Three electrons in a double well, in one dimension

Three electrons (ħ = m = 1) move in the continuum on the whole line, in the potential v(x) = −6.5 exp(−(x + 1.25)²/0.5625) − 6 exp(−(x − 1.25)²/0.5625). They have the softened Coulomb repulsion w(r) = 1/√(r² + 0.0625). E is the lowest doublet.

Bounds, including those on v, orbital energies and Onsager's cost, are rounded outwards (lower ones down, upper ones up). Gaps come from the printed numbers.

Cutting the line at ±5 with Neumann conditions can only lower E, and v ≥ −0.001 outside. With one, two or three electrons out there, their repulsion dropped and the rest bounded as below, the energy is at least −8.051 − 0.001 = −8.052, −4.439 − 2 × 0.001 = −4.441 or −3 × 0.001 = −0.003. So a lower bound for |x| < 5 holds on the whole line, up to −8.052.

Inside the cuts, orbitals 1 to 7 have energies of at least −4.439, −4.030, −1.294, −0.730, 0.086, 0.161, 0.659. Dropping w gives E ≥ −2 × 4.439 − 4.030 = −12.908.

Onsager: w is positive definite, so the three electrons with countercharges 1.1 and 0.9 at −1.25 and 1.25 have energy ≥ 0, self-terms included. In place of their repulsion, v gains 1.1w(|x + 1.25|) + 0.9w(|x − 1.25|), at a cost of ½(3 + 1.1² + 0.9²)w(0) + 0.99w(2.5) ≤ 10.435. The new levels inside the cuts give E ≥ −2 × 1.267 − 1.132 − 10.435 = −14.101, worse than dropping w.

A preliminary trial state gives E ≤ −9.79. Bazley's inequality w ≥ P[P(w + c)⁻¹P]⁻¹P − c holds for any projection P and shift c > 0. If P keeps the orbital products with energy under the cutoff −9.79 + 3c, all others stay at or above −9.79, and a finite matrix gives the bound. Projected singly, the pairs in the orbitals (1,1,2), even or odd under exchange, would trade means for harmonic means:
pair | number | ⟨w⟩ | 1/⟨1/(w + 0.1)⟩ − 0.1
(1,1) even | 1 | 2.359 | 1.859
(1,2) odd | 1.5 | 0.446 − 0.023 ≈ 0.423 | 0.403
(1,2) even | 0.5 | 0.446 + 0.023 ≈ 0.469 | 0.412
First order is about −12.908 + 2.359 + 1.5 × 0.423 + 0.5 × 0.469 ≈ −9.680. The cutoff −9.49 keeps six doublets and gives −10.148. The best trial state's main configurations in the first eight orbitals have these uncertified weights.
orbitals | energy | in that matrix's lowest state | in the best trial state (hard-wall orbitals)
(1,1,2) | −2 × 4.439 − 4.030 = −12.908 | 0.9974 | 0.9727
(1,2,5) | −4.439 − 4.030 + 0.086 = −8.383 | left out | 0.0050
(1,2,7) | −4.439 − 4.030 + 0.659 = −7.810 | left out | 0.0033
(1,2,4) | −4.439 − 4.030 − 0.730 = −9.199 | left out | 0.0031
(2,3,3) | −4.030 − 2 × 1.294 = −6.618 | left out | 0.0030
(1,2,2) | −4.439 − 2 × 4.030 = −12.499 | 0.0002 | 0.0023
(2,3,4) | −4.030 − 1.294 − 0.730 = −6.054 | left out | 0.0020
all others | – | 0.0024 | 0.0086

Rayleigh–Ritz with walls at ±5 gives upper bounds, and gaps are relative to w's effect, 3.10.
c | cutoff | Neumann states | lower | upper | gap | time
0.1 | −9.49 | 6 | −10.15 | −9.68 | 15% | 30 ms
0.5 | −8.29 | 16 | −10.06 | −9.69 | 12% | 30 ms
1.5 | −5.29 | 47 | −9.91 | −9.77 | 4.5% | 50 ms
3 | −0.79 | 202 | −9.851 | −9.799 | 1.7% | 60 ms
7 | 11.21 | 1172 | −9.821 | −9.809 | 0.39% | 0.86 s
At the fixed cutoff −0.79, c = 0.15 gives −9.931, c = 1.5 gives −9.874, c = 3 gives −9.851 and c = 3.3 gives only the omitted states' −0.79 − 3 × 3.3 = −10.69. Altogether −9.821 ≤ E ≤ −9.809.

Other repulsions give:
w | E
0.1/√(r² + 0.0625) | [−12.58467, −12.58413]
0.25/√(r² + 0.0625) | [−12.1090, −12.1060]
0.5/√(r² + 0.0625) | [−11.3310, −11.3220]
1.5/√(r² + 0.0625) | [−8.428, −8.363]